Bounds on the lowest ²Σ⁺ and ⁴Σ⁺ levels of three electrons on charges 1, 1, 1 and 1/2 (line, R = 2 bohr)

Three electrons move in the continuum around fixed point charges: X(1), X(2), X(3) and X(4) lie on a line in that order, with spacing R, where R = 2. In atomic units Ĥ = h₁ + h₂ + h₃ + 1/r₁₂ + 1/r₁₃ + 1/r₂₃, with h = −∇²/2 − 1/r_X(1) − 1/r_X(2) − 1/r_X(3) − (1/2)/r_X(4). Energies omit the Coulomb energy among the centres, (1/2)/2 + 2·1/2 + (1/2)/4 + 1/4 + (1/2)/6 ≈ 1.708. The point group is C∞v, of whose rotations about the z axis only multiples of 45° are used to sort the states. In each of the sectors ²Σ⁺ (totally symmetric) and ⁴Σ⁺, the levels are E₀ ≤ E₁ ≤ …, with each multiplet counted once. Enclose E₀.

Bounds are rounded outwards (lower ones and ρ down, upper ones up). Percentage gaps come from the printed numbers.

The simplest bound unites the centres. With the hydrogen-like g_A = −∇²/2 − 3.5/r_A, h = (2/7)g_X(1) + (2/7)g_X(2) + (2/7)g_X(3) + (1/7)g_X(4), so dropping the repulsion and filling each g's shells gives at least −13.78125 for doublets (1s² 2s) and −9.1875 for quartets (1s 2s 2p). The states of h below −0.307 are counted by the eigenvalues above 1 of its Birman–Schwinger kernel. Expanding that in 1540 Sturmians, with a bound on the rest, shows that eigenvalue number 28 is at most 0.982, so there are only 27: 9×σ + 5×π + 3×δ + φ. Gaussian orbitals |i⟩ approximate those, and 2×π + 3×σ more allow for correlation. Bounds on their residuals prove h ≥ Σ eᵢ|i⟩⟨i| − 0.307(1 − P), where P projects on all 34. These are the main ones used below, with their radius about the centre of charge, their mean inverse distance from each kind of centre (which shows where they sit) and their e:

orbital | √⟨r²⟩ | ⟨1/r_X(1)⟩ | ⟨1/r_X(2)⟩ | ⟨1/r_X(3)⟩ | ⟨1/r_X(4)⟩ | e
1σ | 1.64 | 0.50 | 0.97 | 0.67 | 0.30 | −1.6646
2σ | 2.36 | 0.64 | 0.53 | 0.76 | 0.37 | −1.3446
3σ | 2.86 | 0.68 | 0.63 | 0.47 | 0.38 | −1.0091
1π | 2.75 | 0.34 | 0.46 | 0.40 | 0.26 | −0.8616
4σ | 4.0 | 0.27 | 0.32 | 0.51 | 0.47 | −0.6948
5σ | 3.9 | 0.29 | 0.39 | 0.30 | 0.32 | −0.6702
1δ | 4.3 | 0.24 | 0.28 | 0.26 | 0.21 | −0.5193
6σ | 5.3 | 0.35 | 0.27 | 0.22 | 0.22 | −0.4949
1φ | 6.3 | 0.17 | 0.18 | 0.18 | 0.16 | −0.3362

Without repulsion a configuration has its bare energy, the sum of its e. Bazley's projection restores part of the repulsion: by Cauchy–Schwarz, 1/r₁₂ is at least the operator that is (Q r₁₂ Q)⁻¹ on a set Q of orbital pairs and 0 elsewhere. One use of it is to split Ĥ into pairs, as half the sum of hᵢ + hⱼ + 2/rᵢⱼ. Each term is then above −2.372 (³Σ⁺) as a triplet and −2.424 (¹Σ⁺) as a singlet. That gives (3/4)(−2.372 − 2.424) ≥ −3.597 for doublets, which have on average 3/2 pairs of each kind, and (3/2)(−2.372) ≥ −3.558 for quartets, whose three pairs are all triplets. With the three projected repulsions kept together, a state with an electron outside P is only known to lie above the other two electrons' bound plus that electron's −0.307. That is a ceiling on the bounds, at −2.810 − 0.307 = −3.117 for doublets and −2.673 − 0.307 = −2.980 for quartets. With all pairs in Q, the sectors with the lowest bounds are:

sector | lowest configuration | bare | configurations | E₀ ≥
²Σ⁺ | (1σ)² 2σ | −1.6646 − 1.6646 − 1.3446 = −4.6738 | 1472 | −3.407
²Π | (1σ)² 1π | −1.6646 − 1.6646 − 0.8616 = −4.1908 | 2141 | ceiling
²Δ | (1σ)² 1δ | −1.6646 − 1.6646 − 0.5193 = −3.8485 | 1619 | ceiling
²Φ | (1σ)² 1φ | −1.6646 − 1.6646 − 0.3362 = −3.6654 | 1131 | ceiling
²Σ⁻ | 1σ (1π)² | −1.6646 − 0.8616 − 0.8616 = −3.3878 | 900 | ceiling
⁴Σ⁺ | 1σ 2σ 3σ | −1.6646 − 1.3446 − 1.0091 = −4.0183 | 592 | −3.058
⁴Π | 1σ 2σ 1π | −1.6646 − 1.3446 − 0.8616 = −3.8708 | 994 | ceiling
⁴Δ | 1σ 2σ 1δ | −1.6646 − 1.3446 − 0.5193 = −3.5285 | 736 | ceiling
⁴Σ⁻ | 1σ (1π)² | −1.6646 − 0.8616 − 0.8616 = −3.3878 | 504 | ceiling
⁴Φ | 1σ 2σ 1φ | −1.6646 − 1.3446 − 0.3362 = −3.3454 | 510 | ceiling

The next bare energies in ²Σ⁺ are 1σ (2σ)² at −4.3538, (1σ)² 3σ at −4.3383 and (1σ)² 4σ at −4.0240. The next bare energies in ⁴Σ⁺ are 1σ 2σ 4σ at −3.7040, 1σ 2σ 5σ at −3.6794 and 1σ 2σ 6σ at −3.5041. With Q limited to pairs of the lowest orbitals (26 s in all), the ceiling and the first two levels' bounds are:

orbitals | ²Σ⁺ ceiling | E₀ ≥ | E₁ ≥ | ⁴Σ⁺ ceiling | E₀ ≥ | E₁ ≥
2 | −3.148 | −3.851 | −3.703 | −3.001 | −3.703 | −3.389
3 | −3.139 | −3.527 | −3.503 | −2.990 | −3.378 | −3.353
5 | −3.136 | −3.524 | −3.499 | −2.990 | −3.378 | −3.353
7 | −3.131 | −3.435 | −3.319 | −2.986 | −3.174 | −3.126
12 | −3.131 | −3.430 | −3.271 | −2.985 | −3.125 | −3.077
18 | −3.128 | −3.427 | −3.240 | −2.984 | −3.073 | −3.040
27 | −3.128 | −3.425 | −3.238 | −2.983 | −3.071 | ceiling
30 | −3.122 | −3.417 | −3.231 | −2.981 | −3.063 | ceiling
34 | −3.117 | −3.407 | −3.221 | −2.980 | −3.058 | ceiling

For a normalized ψ of K symmetrized correlated Gaussians, λ = ⟨Ĥ⟩ is an upper bound and r = (Ĥ − λ)ψ is the residual. If λ < ρ ≤ E₁, then (Ĥ − E₀)(Ĥ − ρ) ≥ 0, which gives Temple's E₀ ≥ λ − ‖r‖²/(ρ − λ). Even with half its kinetic energy, h is certified to stay above −2.3. So with T the electrons' kinetic energy and any s > 0, Ĥ + c ≥ (T + s)/2 for c = 6.9 + s/2. Dividing the product by Ĥ + c discounts the residual's short wavelengths, and gives the weighted bound E₀ ≥ λ − μ(ρ + c)/(ρ − λ) for a certified μ ≥ 2⟨r|(T + s)⁻¹|r⟩. Both norms are rounded up far enough to cover the rounding of λ.

²Σ⁺ has ρ = −3.221, s = 2 and c = 7.9:

K | λ | ‖r‖² | μ | Temple's bound | weighted bound | seconds
4 | −3.248 | 1.07 | 0.138 | −42.9 | −27.163 | 0.4
8 | −3.308 | 0.928 | 0.0950 | −14.0 | −8.418 | 0.8
16 | −3.342 | 0.740 | 0.0515 | −9.46 | −5.334 | 2.1
32 | −3.362 | 0.481 | 0.0213 | −6.78 | −4.069 | 4.9
64 | −3.370 | 0.352 | 0.00829 | −5.74 | −3.631 | 13
128 | −3.3736 | 0.200 | 0.00243 | −4.69 | −3.4482 | 46
256 | −3.3745 | 0.105 | 0.000661 | −4.059 | −3.3947 | 190

In the last row ρ − λ = 0.1535, so the weighted bound subtracts 0.000661·4.679/0.1535 ≤ 0.0202.

⁴Σ⁺ has ρ = −2.98, s = 2 and c = 7.9:

K | λ | ‖r‖² | μ | Temple's bound | weighted bound | seconds
4 | −2.936 | 0.989 | 0.114 | no bound | no bound | 0.3
8 | −2.986 | 0.823 | 0.0718 | −140.2 | −61.862 | 0.7
16 | −3.018 | 0.613 | 0.0329 | −19.2 | −7.278 | 1.7
32 | −3.032 | 0.430 | 0.0145 | −11.31 | −4.404 | 5.0
64 | −3.038 | 0.262 | 0.00512 | −7.56 | −3.473 | 15
128 | −3.040 | 0.162 | 0.00146 | −5.74 | −3.160 | 57
256 | −3.0408 | 0.0843 | 0.000370 | −4.43 | −3.0708 | 210

In the last row ρ − λ = 0.0608, so the weighted bound subtracts 0.000370·4.92/0.0608 ≤ 0.0300.

Here are the lower bounds together. In brackets is each one's gap to the best upper bound, relative to the ionization energy (the ion's ground energy, from a separate trial function, less this level's upper bound: −2.796 + 3.374 = 0.578 for ²Σ⁺) and the mean electron repulsion (0.887 for ⁴Σ⁺).

method | ²Σ⁺ | ⁴Σ⁺
united centres | −13.782 (1801%) | −9.188 (693%)
bare | −4.6738 (225%) | −4.0183 (110%)
pairs | −3.597 (38%) | −3.558 (58%)
Bazley, 34 orbitals | −3.407 (5.6%) | −3.058 (1.9%)
Temple | −4.059 (118%) | −4.43 (157%)
weighted | −3.3947 (3.5%) | −3.0708 (3.4%)
E₀ ∈ | [−3.3947, −3.3745] | [−3.058, −3.0408]

⁴Σ⁺ − ²Σ⁺ is in [0.3165, 0.3539], and the first row whose bound on ⁴Σ⁺ proves that order is "Bazley, 34 orbitals". Adding at most 1.709 for the centres puts ²Σ⁺ below −1.665, at least 0.165 below separated centres with one 1s electron on a charge 1, one 1s electron on another charge 1 and one 1s electron on another charge 1 (−1/2 − 1/2 − 1/2 = −1.5), which is not the only way to break up. Adding at least 1.708 for the centres puts ⁴Σ⁺ above −1.350, at least 0.150 above separated centres with one 1s electron on a charge 1, one 1s electron on another charge 1 and one 1s electron on another charge 1. The lowest doublet is ²Σ⁺, as the same methods give at least −3.117 in every other sector. The lowest quartet is ⁴Σ⁺, as the same methods give at least −2.980 in every other sector. The last trial functions have these means, which are not bounds (Σ runs over the electrons or their pairs, and equivalent centres are averaged):

state | kinetic energy | r₁₂ | Σ1/rᵢⱼ | Σ1/r_X(1) | Σ1/r_X(2) | Σ1/r_X(3) | Σ1/r_X(4)
²Σ⁺ | 1.547 | 3.38 | 1.120 | 1.670 | 1.990 | 1.865 | 1.033
⁴Σ⁺ | 1.825 | 4.10 | 0.887 | 1.650 | 1.852 | 1.680 | 1.142